A moment bootstrap for the Kondo lattice model on the honeycomb lattice at n = 1

Spin-½ electrons move on an infinite two-dimensional lattice with sites A and B in each cell. Each site i also has a localized spin ½, labelled i′. Each cell's bonds, with the far end's cell offset in brackets, are A–B, B–A(1,0), B–A(0,1). Each site has three bonds.

  H = −Σ_bonds t T_ij + Σ_sites J_K S_i·S_i′,

with T_ij = Σ_σ (c†_iσ c_jσ + h.c.), q_i = n_i − 1 and S_i the spin at i. Here t = 1 and J_K = −2. There is n = 1 electron per site, and e is the ground-state energy per site. Which families of operators raise the lower bound on e most?

Bounds on e are rounded outwards (lower ones down, upper ones up). Gaps and percentages come from the rounded bounds.

For any operators O_a, the matrix ⟨O_a† O_b⟩ is positive semidefinite. The expectation values (moments) of a ground state averaged over the symmetries of H, particle–hole included, obey this. So the least energy of all symmetric moments that do, and that have the given density, is a lower bound, which a sum of squares certifies. Sites are named by position, so B10 is site B of cell (1,0). The equation of motion
  [c↑(A11), H] = −[c↑(B01) + c↑(B10) + c↑(B11)] − (S(A11′)·σ c(A11))↑
suggests which O to try, with σ the Pauli matrices.

Positive density matrices on single bonds, kept throughout, give e ≥ −3.09302. At that optimum the amplitudes g = ⟨c†_i↑ c_j↑⟩ around the unprimed orbital of a site have Σg² = 3 × 0.4885² ≈ 0.716, above Pauli's limit ⟨n↑⟩(1 − ⟨n↑⟩) = 0.500 × 0.500 ≈ 0.250. Operators are taken from windows: those of radius 0 to 3, counted in bonds, around the site A00 hold 1, 4, 10 and 19 sites. Taking as O every c_i and c†_i in the largest window gives −2.04941. That optimum has Σg² = 3 × 0.267² ≈ 0.214. The orbital is empty, spin up, spin down or doubly occupied with probabilities 0.052, 0.448, 0.448 and 0.052, for which Cauchy–Schwarz allows 0.448(√0.052 + √0.052)² ≈ 0.093, so no state has these moments. Adding b_iσ = (2n_i,−σ − 1)c_iσ and S_i′ c_i gives −1.76125. With windows of radius 0, 1, 2 and 3 this bound is −3.09302, −1.87160, −1.79167 and −1.76125.

Upper bounds come from trial states. Uncorrelated sites, filled at random so as to minimize just the on-site terms, have energy −0.5. A Fermi sea among frozen local spins (hardly any net spin) gives e ≤ −1.67150. Separate strips holding 13/15 of the bonds, in matrix-product states of bond dimension 50, give e ≤ −1.54248. A gap is the distance from a lower bound to −1.67150, relative to the energy −0.5 + 1.67150 = 1.17150 gained over the uncorrelated sites.

Each round now tries every remaining family and keeps the best. One-site operators fill the window of radius 3, and the others that of radius 2, which has 9 bonds. Here a pair i, j is a bond; a triple i, j, k is any three connected sites; l is two bonds from i. Adjoints and all spin components are included, and an index may be primed. The 3-site ρ is the density matrix of the sites A00 B00 A01. A ground state also has ⟨[H, O]⟩ = 0, which is tried for number-conserving O of low degree whose equation needs no new moments. Each entry is the rise of the rounded lower bound, in percent of the distance 0.08975 from −1.76125 to the upper bound, and 0 stands for anything under 0.05.
family | new moments at first | round 1 | round 2 | round 3 | round 4 | round 5 | round 6
{n_i, n_i², S_i S_i′, S_i, c†_i c_j} | 147 | 0 | 0 | 0.1 | 0 | 0 | 0.2
{c_i c_i, c_i c_j} | 22 | 0 | 0 | 0.1 | 0 | 0 | 0
q_i c_j | 40 | 0.2 | 0.2 | 0.7 | 0.4 | 0.2 | 0.5
S_i c_j | 143 | 6.6 | kept | kept | kept | kept | kept
c†_i c_j c_j | 40 | 0 | 0.1 | 0.8 | 0.4 | kept | kept
S_i S_j | 172 | 0 | 5.5 | 0.7 | 0 | 0.1 | 0.1
S_i b_j | 143 | 0.7 | 1.2 | 2.1 | kept | kept | kept
c†_i c_j c_k | 216 | 0 | 0.2 | 0.4 | 0.1 | 0.1 | 0.2
q_i q_j c_k | 145 | 0 | 0 | 0.1 | 0 | 0 | 0
c†_i c_l | 62 | 0 | 0 | 0 | 0 | 0 | 0
q_i c_l | 74 | 0 | 0 | 0 | 0 | 0 | 0
3-site ρ | 387 | 1.6 | 6.1 | kept | kept | kept | kept
⟨[H, O]⟩ = 0 | 0 | 0.1 | 0.2 | 0.3 | 0.4 | 0.3 | kept
Once S_i c_j is in, the gain from S_i S_j grows from 0% to 5.5%. Once S_i c_j is in, the gain from 3-site ρ grows from 1.6% to 6.1%. Most of what S_i S_j offered in round 2 is also supplied by 3-site ρ.

In the ladder each row adds to those above it. The last columns are some uncertified means at one optimum. Sums and limits use their unrounded values.
added | moments | largest matrix | seconds for this solve alone | lower bound | gap | S_i·S_i′ | T_ij | Σg² | its Cauchy–Schwarz limit
bonds only | 25 | 10 | <0.1 | −3.09302 | 121% | 0.081 | 1.954 | 0.716 | 0.249
c_i | 30 | 19 | <0.1 | −2.04941 | 32% | 0.224 | 1.068 | 0.214 | 0.093
{b_i, S_i′ c_i} | 64 | 57 | <0.1 | −1.76125 | 7.7% | 0.128 | 1.003 | 0.189 | 0.246
S_i c_j | 207 | 93 | 0.2 | −1.75529 | 7.2% | 0.122 | 1.008 | 0.191 | 0.246
3-site ρ | 577 | 93 | 3 | −1.74985 | 6.7% | 0.117 | 1.010 | 0.191 | 0.246
S_i b_j | 791 | 129 | 3 | −1.74794 | 6.5% | 0.115 | 1.012 | 0.192 | 0.246
c†_i c_j c_j | 870 | 147 | 4 | −1.74754 | 6.5% | 0.115 | 1.012 | 0.192 | 0.246
⟨[H, O]⟩ = 0 | 870 | 147 | 3 | −1.74726 | 6.5% | 0.117 | 1.009 | 0.191 | 0.246
q_i c_j | 960 | 165 | 4 | −1.74682 | 6.4% | 0.116 | 1.010 | 0.191 | 0.246
A spin with three neighbours has Σ_j S_i·S_j ≥ −1.25. In the row 'c_i', the unprimed orbital of a site holds a spin with probability 0.896, which allows −1.120, yet the sum is −1.386. The later rows respect this to 0.01 on that orbital.

From the bound −1.74682 after round 6, leaving out c_i costs 0.12097; {b_i, S_i′ c_i} costs 0.09989; S_i c_j costs 0.00977; 3-site ρ costs 0.00659; S_i b_j costs 0.00112; c†_i c_j c_j costs 0.00054; ⟨[H, O]⟩ = 0 costs 0.00052; q_i c_j costs 0.00044.

The gap 0.07532 of the best bound splits among the terms of H by the difference of their uncertified means:
term | coefficient per site | mean in the bound | in the best trial state | part of the gap
S_i·S_i′ | −2 | 0.116 | 0.090 | 0.052
T_ij | −1.5 | 1.010 | 0.995 | 0.023

Result: −1.74682 ≤ e ≤ −1.67150, a gap of 6.4%.